An electron and a repulsive charge in a spherical cavity: Temple and Lehmann bounds

In effective atomic units, H = −½∇² + 1/r acts in the 3D continuum region r < 4, with ψ = 0 at r = 4. Enclose E, the lowest level with ℓ = 1. Levels are counted within that sector.

Bounds, including intermediate ones, are rounded outwards (lower ones down, upper ones up). Gaps and percentages come from the printed numbers.

If E < ρ ≤ E₂, the second level, then (H − E)(H − ρ) ≥ 0. That gives Temple's E ≥ ⟨H⟩ − variance/(ρ − ⟨H⟩) whenever ⟨H⟩ < ρ. Since 1/r ≥ 0.25, and the second level without it is at least 1.864, E₂ ≥ 2.114. Rounding down, take ρ = 2.1.

Put r = 4x and write the radial function as r f(x). On 0 < x < 1,
  Hf = [−x f″ − 4f′ + 8f]/(32x).
The measure is x⁴ dx, and f needs f(1) = 0. The first three basis functions are
  f₁ = 1 − x,  Hf₁ = (3/8)/x − 1/4
  f₂ = x − x²,  Hf₂ = −(1/8)/x + 9/16 − (1/4)x
  f₃ = x² − x³,  Hf₃ = −5/16 + (13/16)x − (1/4)x²
i, j | ⟨fᵢ, fⱼ⟩ | ⟨fᵢ, Hfⱼ⟩ | ⟨Hfᵢ, Hfⱼ⟩
1, 1 | 1/105 | 1/96 | 1/80
1, 2 | 1/168 | 11/1680 | 13/1536
2, 2 | 1/252 | 1/210 | 53/6720
1, 3 | 1/252 | 1/224 | 361/53760
2, 3 | 1/360 | 29/8064 | 199/26880
3, 3 | 1/495 | 59/20160 | 31/4032

Alone, f₁ has ⟨H⟩ = 35/32 ≈ 1.094 and variance 0.1162. Subtracting 0.1162/1.006 ≈ 0.116 gives E ≥ 0.978.
The 2×2 secular equation 20ε² − 74ε + 57 = 0 has roots 1.0934 and 2.6067 (rounded up), so E ≤ 1.0934. Lehmann's vector, which maximizes the Temple bound, is near
  f = 2f₁ − f₂ = 2 − 3x + x²,
  Hf = (7/8)/x − 17/16 + (1/4)x,
with ⟨H⟩ = 51/46 ≈ 1.10870 and variance 0.08737. Subtracting 0.08737/0.9913 ≈ 0.08814 gives E ≥ 1.0205.
The 3×3 secular equation 4096ε³ − 35712ε² + 87072ε − 57453 = 0 has roots 1.0764, 2.5685 and 5.0741 (rounded up), so E ≤ 1.0764. Lehmann's vector is near
  f = 2f₁ + 13f₂ − 11f₃ = 2 + 11x − 24x² + 11x³,
  Hf = −(7/8)/x + 41/4 − (195/16)x + (11/4)x²,
with ⟨H⟩ = 1593/1480 ≈ 1.076351 and variance 0.001012. Subtracting 0.001012/1.024 ≈ 0.000988 gives E ≥ 1.075363.

More polynomials close the gap, which is given relative to Δ = E₂ − E ≈ 1.36:
functions | Ritz upper | Temple with Ritz's vector | Lehmann lower | gap/Δ | seconds
1 | 1.10 | 0.97 | 0.97 | 0.096 | 0.001
2 | 1.094 | 0.988 | 1.020 | 0.054 | 0.003
3 | 1.07631 | 1.07492 | 1.07546 | 6.3e-4 | 0.003
4 | 1.07629 | 1.07454 | 1.07546 | 6.1e-4 | 0.004
6 | 1.0761998 | 1.0761941 | 1.0761972 | 1.9e-6 | 0.007
8 | 1.0761996299 | 1.0761996244 | 1.0761996276 | 1.7e-9 | 0.008

The lower bound that each floor gives, with three functions (the last is min Hψ/ψ for a polynomial with one node):
floor | ρ | Lehmann
potential's minimum | 2.114 | 1.075477
local energy | 2.43 | 1.075720
At ρ = 2.1, raising the lower bound from 1.07546 to 1.0761996276 closes 87% of the 3-function gap.

Local-energy bounds on the lowest level at four values of ℓ:
ℓ | lower | upper
0 | 0.8431 | 0.8432
1 | 1.0761 | 1.0762
2 | 1.4395 | 1.4396
3 | 1.9015 | 1.9016
So E lies above the lowest level of ℓ = 0, and below every level of ℓ = 2 and 3.